Cutting a C₁₄H₁₄ non-Kekulé diradical with one hexagon into fragments: lower bounds in the Hubbard model

The molecule is C₁₄H₁₄, with the SMILES [CH2]C=CC(=CC=C)c1ccc([CH2])cc1. Its 14 carbons, numbered in that order, have one π orbital each, and the 14 bonds are 1–2–…–7, 8–9–10–11–12, 13–14, 4–8, 8–14 and 11–13. The Hamiltonian is H = −t Σ hᵢⱼ + U Σ nᵢ↑nᵢ↓, where hᵢⱼ = Σσ (c†ᵢσ cⱼσ + h.c.) hops along a bond. Here t = 1 and U = 4, so energies are in units of t.

We bound E₀, the lowest energy of this finite lattice model with 14 π electrons, using interacting pieces of at most six atoms.

Bounds are rounded outwards (lower ones down, upper ones up), unless marked “about”. Gaps and percentages come from the printed numbers.

From above, the best determinant found, with Sᶻ = 1, gives −6.504 and a matrix-product state of bond dimension 200 gives E₀ ≤ −7.923, with a hopping energy of −13.4. For a lower bound, put xᵢ = nᵢ − 1 and qᵢ = xᵢ²/2. Since Σxᵢ = 0, the on-site terms equal 4Σqᵢ. If H is cut into pieces, E₀ is at least the sum of their lowest eigenvalues, each taken over all electron numbers N and spins S (Anderson's bound).

Start with the connected triples. Each term is shared equally among those of the 17 pieces that contain it. Like pieces share a row.

piece | how many | N, S | energy ≥
−h₁₂ − (1/2)h₂₃ + 4q₁ + 2q₂ + q₃ | 2 | 3, 1/2 | −1.1619
−(1/2)h₂₃ − (1/3)h₃₄ + 2q₂ + q₃ + (4/7)q₄ | 2 | 3, 1/2 | −0.6532
−(1/3)(h₃₄ + h₄₅) + q₃ + q₅ + (4/7)q₄ | 2 | 3, 1/2 | −0.5561
−(1/3)h₃₄ − (1/4)h₄₈ + q₃ + (4/7)(q₄ + q₈) | 4 | 3, 1/2 | −0.4961
−(1/3)h₈₉ − (1/2)h₉,₁₀ + (4/7)q₈ + q₉ + q₁₀ | 2 | 3, 1/2 | −0.7603
−0.5h₉,₁₀ − (1/3)h₁₀,₁₁ + q₉ + q₁₀ + 0.8q₁₁ | 2 | 3, 1/2 | −0.7452
−(1/3)h₁₀,₁₁ − 0.5h₁₁,₁₂ + q₁₀ + 0.8q₁₁ + 2q₁₂ | 2 | 3, 1/2 | −0.6509
−(1/3)(h₁₀,₁₁ + h₁₁,₁₃) + q₁₀ + q₁₃ + 0.8q₁₁ | 1 | 3, 1/2 | −0.5224

So E₀ ≥ −2×1.1619 − 2×0.6532 − 2×0.5561 − 4×0.4961 − 2×0.7603 − 2×0.7452 − 2×0.6509 − 0.5224 = −11.5620. The pieces' ground states disagree: ⟨h₂₃⟩ is 0.75 in {1, 2, 3} but 1.30 in {2, 3, 4} (the symmetry-averaged trial state has 0.85), and ⟨q₁₀⟩ is 0.061 in {10, 11, 12} but 0.158 in {9, 10, 11} (the trial state has 0.105). Moving a little of a term to the piece where it contributes the higher energy raises the sum.

The next table tunes the shares, then adds a free-electron piece that spans the whole graph (its minimum is −Σ|one-electron levels|), and then lets overlapping pieces trade terms Sᵢ·Sⱼ, xᵢxⱼ and longer hops that cancel in the sum. A piece that lies inside a larger one is dropped. A linking piece is a bond that those rings miss, with its neighbours if that makes at most six.

pieces | how many | atoms in each | equal | tuned | free piece | trades | gap/hopping energy | seconds
bonds | 14 | 2 | −17.46 | −17.31 | −13.78 | −13.78 | 44% | 1.4
stars (an atom and its neighbours) | 11 | 3–4 | −10.73 | −9.30 | −9.30 | −9.18 | 9.4% | 2.7
connected triples | 17 | 3 | −11.57 | −10.43 | −10.35 | −10.26 | 17% | 2.9
hexagons with linking pieces | 7 | 4–6 | −10.44 | −8.78 | −8.78 | −8.60 | 5.1% | 12
connected sets of four | 23 | 4 | −11.63 | −9.00 | −9.00 | −8.73 | 6.0% | 8.8
bonds with all their neighbours | 11 | 4–6 | −10.55 | −8.82 | −8.82 | −8.58 | 4.9% | 12

For the bonds with all their neighbours, the three steps remove 66%, 0% and 9% of the equal shares' gap. Without the free piece, the tuned bonds do worse than simply dropping U, which gives about −17.21.

Here is a whole certificate on the hexagons with linking pieces, with the shares from the column “tuned” rounded. Two pieces are left with no terms. Copies are images under the symmetries of H. A piece's slack is its mean in the symmetry-averaged trial state less its bound.

piece | copies | N, S | energy ≥ | slack
−(h₁₂ + h₂₃) − 0.3h₃₄ + 4(q₁ + q₂) + 3.2q₃ − 0.3q₄ | 2 | 3, 1/2 or 5, 1/2 | −1.489 | 0.093
−0.7(h₃₄ + h₄₅) − h₄₈ − 0.3(h₈₉ + h₈,₁₄) + 0.8(q₃ + q₅) + 4.6q₄ + 2.6q₈ | 1 | tie, 5 to 7 electrons | −1.840 | 0.321
−0.7(h₈₉ + h₈,₁₄) − (h₉,₁₀ + h₁₃,₁₄) − 0.4(h₁₀,₁₁ + h₁₁,₁₃) + 1.4q₈ + 4(q₉ + q₁₀ + q₁₃ + q₁₄) + 0.2q₁₁ | 1 | 6, 0 | −2.588 | 0.260
−0.6(h₁₀,₁₁ + h₁₁,₁₃) − h₁₁,₁₂ + 3.8q₁₁ + 4q₁₂ | 1 | tie, 3 to 5 electrons | −1.402 | 0.118

So E₀ ≥ −2×1.489 − 1.840 − 2.588 − 1.402 = −8.808. The slacks of all copies add up to 0.885, which is this certificate's gap, and 36% of that lies in the piece on {3, 4, 5, 8, 9, 14}. The best entry in the table of all the cuts gives −8.58 ≤ E₀ ≤ −7.923.